Ground-state positivity for an Ising–XXZ model on a pentagon

Each site has a spin ½ with Pauli matrices X, Y, Z, and a string is a product of these. Without a trial state, bound ⟨O⟩ from below in every ground state, for
  (a) H = Z₁Z₂ + Z₁Z₅ + Z₂Z₃ + Z₃Z₄ + Z₄Z₅ + 4X₁X₅ + 4Y₁Y₅ + 3X₂X₃ + 3Y₂Y₃
    O = −X₂X₃
  (b) H = −Z₁Z₂ − Z₁Z₅ − Z₂Z₃ − Z₃Z₄ − Z₄Z₅ + 4X₂X₃ + 4Y₂Y₃ + 4X₁X₅ + 4Y₁Y₅
    O = −X₁X₅

Lower bounds are rounded down. Percentages come from the rounded numbers as printed.

(a) No operator A can lower a ground state's energy E₀, so ⟨A†[H, A]⟩ = ⟨A†(H − E₀)A⟩ ≥ 0. Write Re for the Hermitian part. Squares have nonnegative means in any state. A commutator with H has mean 0 in any eigenstate. Take
  A₁ = Z₂ − iX₂Y₃
    [H, A₁] = 2Z₁Y₂Y₃ + 6Z₃ − 6iY₂X₃ − 2X₂X₃Z₄ + 6iX₂Y₃ − 6Z₂
    Re(A₁†[H, A₁]) = −12 + 12Z₂Z₃ − 12X₂X₃ − 12Y₂Y₃ − 2Z₁Z₂ − 2Z₃Z₄
  A₂ = 6Z₂X₃ − X₃Z₄ + 6iY₂
    [H, A₂] = 12Z₁X₂ + 10iY₃ + 10iZ₂Y₃Z₄ + 12X₂Z₃ + 6iY₂Z₃Z₄ − 36iY₂ − 36Z₂X₃
    Re(A₂†[H, A₂]) = −432 − 72Z₁Z₂ − 122Z₂Z₃ − 14Z₃Z₄ + 126Y₂Y₃ − 432X₂X₃ − 12Z₁X₂X₃Z₄ + 36Z₂Z₄
  A₃ = 2 + 3Z₁Z₂ + 2iZ₁Y₂X₃
    A₃†A₃ = 17 + 12Z₁Z₂ + 12X₂X₃
  i[H, X₂Y₃Z₄]/2 = −Z₁Y₂Y₃Z₄ + X₂X₃ − 3Z₃Z₄ + 3Z₂Z₄, whose mean is 0
Let W = 21Re(A₁†[H, A₁]) + 2Re(A₂†[H, A₂]) + 15A₃†A₃ − 24(i[H, X₂Y₃Z₄]/2), and compare it with O term by term:
operator | coefficient in W | in 960·O
X₂X₃ | 21·(−12) + 2·(−432) + 15·12 − 24 = −960 | −960
Z₂Z₃ | 21·12 + 2·(−122) = 8 | 0
Y₂Y₃ | 21·(−12) + 2·126 = 0 | 0
Z₁Z₂ | 21·(−2) + 2·(−72) + 15·12 = −6 | 0
Z₃Z₄ | 21·(−2) + 2·(−14) − 24·(−3) = 2 | 0
Z₁X₂X₃Z₄ | 2·(−12) = −24 | 0
Z₂Z₄ | 2·36 − 24·3 = 0 | 0
Z₁Y₂Y₃Z₄ | −24·(−1) = 24 | 0
1 | 21·(−12) + 2·(−432) + 15·17 = −861 | 0
So 960·O = W + 861 − 8Z₂Z₃ + 6Z₁Z₂ − 2Z₃Z₄ + 24Z₁X₂X₃Z₄ − 24Z₁Y₂Y₃Z₄. As ⟨W⟩ ≥ 0 and no string's mean exceeds 1 in size, ⟨O⟩ ≥ (861 − 8 − 6 − 2 − 24 − 24)/960 = 797/960 ≥ 0.8302.

Numerically (uncertified) the least mean is 0.987, of which the bound proves 84%.

(b) Take
  A₁ = Y₁ − iZ₁X₅ + 3iX₁Z₅ − 3Y₅
    [H, A₁] = 2iX₁Z₂ + 6Y₁Z₂Z₅ − 22iX₁Z₅ + 22Y₅ − 2Y₁ + 2iZ₁X₅ − 2Z₁Z₄Y₅ − 6iZ₄X₅
    Re(A₁†[H, A₁]) = −136 − 56Z₁Z₅ + 56Y₁Y₅ − 136X₁X₅ + 20Z₁Z₂ + 20Z₄Z₅ + 12Z₂Z₅ + 12Z₁Z₄
  A₂ = 2Z₁X₅ + Z₄X₅ + 2iY₁
    [H, A₂] = −4X₁Z₂ − 6iY₅ − 6iZ₁Z₄Y₅ − 4X₁Z₅ − 8iY₁Z₄Z₅ − 16iY₁ − 16Z₁X₅
    Re(A₂†[H, A₂]) = −64 + 8Z₁Z₂ + 26Z₁Z₅ + 2Z₄Z₅ − 28Y₁Y₅ − 64X₁X₅ − 4X₁Z₂Z₄X₅ − 16Z₁Z₄
  A₃ = 3 − 8Z₁Z₂ + Y₁Y₅ − 7iY₁Z₂X₅
    A₃†A₃ = 123 − 48Z₁Z₂ + 6Y₁Y₅ + 112X₁X₅ − 14Z₂Z₅
  i[H, X₁Z₄Y₅]/2 = Y₁Z₂Z₄Y₅ − X₁X₅ − 4Z₄Z₅ + 4Z₁Z₄, whose mean is 0
Let W = 5Re(A₁†[H, A₁]) + 11Re(A₂†[H, A₂]) + 4A₃†A₃ + 29(i[H, X₁Z₄Y₅]/2):
operator | in W | in 965·O
X₁X₅ | 5·(−136) + 11·(−64) + 4·112 + 29·(−1) = −965 | −965
Z₁Z₅ | 5·(−56) + 11·26 = 6 | 0
Y₁Y₅ | 5·56 + 11·(−28) + 4·6 = −4 | 0
Z₁Z₂ | 5·20 + 11·8 + 4·(−48) = −4 | 0
Z₄Z₅ | 5·20 + 11·2 + 29·(−4) = 6 | 0
Z₂Z₅ | 5·12 + 4·(−14) = 4 | 0
Z₁Z₄ | 5·12 + 11·(−16) + 29·4 = 0 | 0
X₁Z₂Z₄X₅ | 11·(−4) = −44 | 0
Y₁Z₂Z₄Y₅ | 29 | 0
1 | 5·(−136) + 11·(−64) + 4·123 = −892 | 0
So 965·O = W + 892 − 6Z₁Z₅ + 4Y₁Y₅ + 4Z₁Z₂ − 6Z₄Z₅ − 4Z₂Z₅ + 44X₁Z₂Z₄X₅ − 29Y₁Z₂Z₄Y₅. Thus ⟨O⟩ ≥ (892 − 6 − 4 − 4 − 6 − 4 − 44 − 29)/965 = 159/193 ≥ 0.8238.

Numerically the least mean is 0.988, of which the bound proves 83%.